Ground-state energy in 3 dimensions of matter with the Riesz repulsion 1/r⁶

Identical classical particles lie in 3 dimensions at mean density 1, with the pair energy v(r) = 1/r⁶. Bound e₀, the infimum of the energy per particle e over all periodic configurations, with any cell and any number of particles in it.

Bounds are rounded outwards (lower ones down, upper ones up). Gaps come from the printed bounds.

The potential is a mixture of Gaussians, v = ∫ exp(−τr²) dμ with dμ = τ² dτ/Γ(3). Each is positive and has a positive transform, so it contributes at least the larger of 0 and [(π/τ)^(3/2) − 1]/2. So split v at τ = π into the narrow part s = Γ(3, πr²)/(Γ(3) r⁶) and the wide part w, with ŵ(k) = ∫₀^π (π/τ)^(3/2) exp(−π²k²/τ) dμ. Poisson summation gives
e = b + ½ Σ n s(r) + ½ Σ m ŵ(k),
where n is the mean number of partners at distance r, m ≥ 0 is the Bragg intensity at |k| > 0 (1 for each reciprocal vector of a lattice), and transforms use exp(−2πik·x). Both sums are nonnegative, as in Onsager's argument, so e₀ ≥ b = [ŵ(0) − w(0)]/2 ≈ (10.335426 − 5.167713)/2, which rounds down to 2.58385.

Crystals, with both sums taken over all shells and their tails bounded:
crystal | first two r (n) | ½ Σ n s | first two k (m) | ½ Σ m ŵ | e, at most
fcc | 1.122 (12), 1.587 (6) | 0.7358 | 1.091 (8), 1.26 (6) | 0.2938 | 3.6135
ideal hcp | 1.122 (12), 1.587 (6) | 0.7358 | 1.029 (1.5), 1.091 (2) | 0.2941 | 3.6138
bcc | 1.091 (8), 1.26 (6) | 0.7555 | 1.122 (12), 1.587 (6) | 0.2914 | 3.6308
A15 | 1 (1.5), 1.118 (6) | 0.8115 | 1 (1.5), 1.118 (6) | 0.3062 | 3.7016
simple cubic | 1 (6), 1.414 (12) | 1.2152 | 1 (6), 1.414 (12) | 0.4019 | 4.2010
diamond | 0.866 (4), 1.414 (12) | 2.7956 | 0.866 (4), 1.414 (12) | 0.6849 | 6.0644

The sums can't both be small. For any radial Schwartz function g, Σ n g(r) − Σ m ĝ(k) = ĝ(0) − g(0), so g ≤ s and ĝ ≥ −ŵ give Cohn and Kumar's bound e₀ ≥ b + [ĝ(0) − g(0)]/2. One shell, the same in r and k, satisfies this identity for every cubic in x = πr² times e⁻ˣ if 8x² − 42x + 35 = 0 and n = m = eˣ/((4/3)x − 1). The larger root is x = 4.211, so r = 1.1578 and n = 14.61. A cubic can thus gain at most (14.61/2)(0.08669 + 0.03594), which rounds up to 0.896. With x = πr² and y = πk², the transform takes x, x², x³ times e⁻ˣ to 1.5 − y, 3.75 − 5y + y², 13.125 − 26.25y + 10.5y² − y³ times e⁻ʸ. So
g = (1.77 + 0.768x + 0.77x² − 0.172x³) e⁻ˣ has
ĝ = (3.552 − 0.103y − 1.036y² + 0.172y³) e⁻ʸ.
Interval arithmetic proves both inequalities for this pair, which gains 0.891: e₀ ≥ 3.47.

Optimized polynomials, verified in the same way. Gaps are relative to the upper bound. The shells (uncertified) are the first with a weight over 0.001 in the relaxed optimum, the cheapest n, m ≥ 0 that obey Poisson's formula to that degree. No configuration need have them.
degree | r (n) | k (m) | lower bound | gap | seconds
3 | 1.158 (14.6) | 1.158 (14.6) | 3.479 | 3.7% | 0.05
7 | 1.144 (13.5), 1.918 (33.5) | 1.144 (13.5), 1.918 (33.5) | 3.5312 | 2.3% | 0.09
11 | 1.142 (13.4), 1.886 (27.8) | 1.142 (13.4), 1.886 (27.8) | 3.5355 | 2.2% | 0.1
19 | 1.142 (13.4), 1.871 (25) | 1.142 (13.4), 1.871 (25) | 3.5370 | 2.1% | 0.2
31 | 1.142 (13.4), 1.871 (24.9) | 1.142 (13.4), 1.871 (24.9) | 3.5370 | 2.1% | 0.3
So 3.5370 ≤ e₀ ≤ 3.6135.

On the fcc crystal, the slack n (s − g)/2 or m (ŵ + ĝ)/2 of the last g is shared as 6.9% at r = 1.122, 28.7% at r = 1.587, 1.1% at r = 1.944, 23.1% at k = 1.091, 35.6% at k = 1.26, 2.6% at k = 1.782 and 2.0% farther out.

With the g of degree 31, Σ n (s − g) is at most twice the gap of 0.0765 in any configuration at least as good as the best crystal here. For r ≤ 0.9, s − g ≥ 0.48, so a particle averages at most 0.32 partners there, where an ideal gas has 3.1.